Critical couplings of the finite-range well r²(1 − r⁶) in four dimensions, from Birman–Schwinger traces

In the continuum in four dimensions, H = −∇² − g v(r) (ħ = 1, mass ½), with v(r) = r²(1 − r⁶) for r < 1 and v = 0 beyond. Bound states with ℓ = 0 appear at couplings g₁ < g₂ < …. Bound the first two from the sums Tₙ = Σⱼ gⱼ⁻ⁿ, then repeat for ℓ = 1 and for ℓ = 2.

Bounds are rounded outwards (lower ones down, upper ones up). Percentages come from the printed numbers.

At zero energy the radial function is f, with f″ + 3f′/r = −g v f and f(0) = 1. It joins 1/r² at r = 1 when the Jost function D(g) = f(1) + f′(1)/2 vanishes. In f = Σ(−g)ⁿfₙ, with f₀ = 1, the step from v fₙ to fₙ₊₁ turns r^p into r^(p+2)/((p + 2)(p + 4)). With D = Σ(−g)ⁿdₙ, so that dₙ₊₁ = ∫₀¹ r v fₙ dr/2:

v f₀ = r² − r⁸
f₁ = r⁴/24 − r¹⁰/120
d₁ = 1/8 − 1/20 = 3/40 = 0.075
v f₁ = r⁶/24 − r¹²/20 + r¹⁸/120
f₂ = r⁸/1920 − r¹⁴/4480 + r²⁰/52800
d₂ = 1/384 − 1/560 + 1/4800 = 23/22400 ≈ 0.001026786
d₃ = 3067/532224000, d₄ ≈ 1.753595×10⁻⁸, d₅ ≈ 3.344559×10⁻¹¹

Decimals are shown rounded, and later steps use unrounded values. D is the determinant Π(1 − g/gⱼ) of a positive kernel, so T₁ = d₁, T₂ = d₁T₁ − 2d₂, and so on by Newton's identities:

T₂ = 9/1600 − 23/11200 = 1/280 ≈ 0.0035714286
T₃ = 3/11200 − 69/896000 + 3067/177408000 = 211/1013760 ≈ 0.00020813605
T₄ = 211/13516800 − 23/6272000 + 3067/7096320000 − 770039/10978007040000 = 85769/6970163200 ≈ 0.000012305164
T₅ ≈ 7.2860895×10⁻⁷

Positivity means Tₙ^(−1/n) < g₁ < Tₙ₋₁/Tₙ. By Bonferroni's inequalities, the first zero of D cut off at order n is a lower bound for odd n and an upper one for even n. A validated node count gives 16.8850973 < g₁ < 16.8850974, and brackets give each printed bound's relative error, from the middle of that interval.

n | Tₙ^(−1/n) | Tₙ₋₁/Tₙ | zero at order n
1 | 13.3 (21%) | none | 13.3 (21%)
2 | 16.73 (0.92%) | 21.0 (24%) | 17.56 (4.0%)
3 | 16.873 (0.072%) | 17.16 (1.6%) | 16.854 (0.18%)
4 | 16.88410 (0.0059%) | 16.915 (0.18%) | 16.88610 (0.0059%)
5 | 16.885001 (0.00057%) | 16.8886 (0.021%) | 16.885075 (0.00013%)

Four traces also define a 2×2 Ritz problem, (T₁ − gT₂)(T₃ − gT₄) = (T₂ − gT₃)², or g² − 286.6291g + 4557.959 = 0. Its roots G₁ ≈ 16.8982 and G₂ ≈ 269.73 give g₁ ≤ 16.899, 2.2 times closer than T₃/T₄, and g₂ ≤ 270. Taking G₂⁻⁴ ≈ 1.89×10⁻¹⁰ out of T₄ raises that trace's bound from 16.88410 to g₁ ≥ 16.88417, which removes 7.0% of its error. Taking G₁⁻² ≈ 0.0035020 out of T₂ gives g₂ ≥ 120, which is 13% below the node count's g₂ ≈ 137.20.

For ℓ = 1, the divisor is (p + 2)(p + 6) and D = f(1) + f′(1)/4:
v f₀ = r² − r⁸
f₁ = r⁴/32 − r¹⁰/140
d₁ = 1/16 − 1/40 = 3/80 = 0.0375
v f₁ = r⁶/32 − 43r¹²/1120 + r¹⁸/140
f₂ = r⁸/3072 − 43r¹⁴/282240 + r²⁰/67200
d₂ = 1/1024 − 43/62720 + 1/11200 = 477/1254400 ≈ 0.0003802615
d₃ = 14327/8128512000, d₄ ≈ 4.662308×10⁻⁹
T₂ = 9/6400 − 477/627200 = 81/125440 ≈ 0.0006457270
T₃ = 243/10035200 − 1431/100352000 + 14327/2709504000 = 59/3870720 ≈ 0.00001524264
T₄ ≈ 5.715991×10⁻⁷ − 2.455451×10⁻⁷ + 6.609605×10⁻⁸ − 1.864923×10⁻⁸ ≈ 3.735008×10⁻⁷
Then g² − 470.9308g + 17489.93 = 0, so 40.451 ≤ g₁ ≤ 40.65 and, from T₂, 157 ≤ g₂ ≤ 431.

For ℓ = 2, the divisor is (p + 2)(p + 8) and D = f(1) + f′(1)/6:
v f₀ = r² − r⁸
f₁ = r⁴/40 − r¹⁰/160
d₁ = 1/24 − 1/60 = 1/40 = 0.025
v f₁ = r⁶/40 − r¹²/32 + r¹⁸/160
f₂ = r⁸/4480 − r¹⁴/8960 + r²⁰/83200
d₂ = 1/1920 − 1/2688 + 1/19200 = 9/44800 ≈ 0.0002008929
v f₂ = r¹⁰/4480 − 3r¹⁶/8960 + 9r²²/72800 − r²⁸/83200
f₃ = r¹²/967680 − r¹⁸/1290240 + r²⁴/5824000 − r³⁰/89856000
d₃ = 1/322560 − 1/322560 + 1/1164800 − 1/14976000 = 83/104832000 ≈ 7.917430×10⁻⁷
d₄ ≈ 1.849774×10⁻⁹
T₂ = 1/1600 − 9/22400 = 1/4480 ≈ 0.0002232143
T₃ = 1/179200 − 9/1792000 + 83/34944000 = 41/13977600 ≈ 2.933265×10⁻⁶
T₄ = 41/559104000 − 9/200704000 + 83/4193280000 − 121841/16467010560000 ≈ 4.088394×10⁻⁸
Then g² − 703.9582g + 45046.58 = 0, so 70.32 ≤ g₁ ≤ 71.19 and, from T₂, 196 ≤ g₂ ≤ 633.

In these two cases node counts give g₁ ≈ 40.472 and 70.442, and g₂ ≈ 190.45 and 249.61, so g₂/g₁ goes from 8.13 to 4.71 and 3.54. Bargmann's 1/T₁ now falls short of g₁ by 34% and 43%, and T₂^(−1/2) by 2.8% and 5.0%. Since 71.19 < 120, the first ℓ = 2 level binds before the second ℓ = 0 level.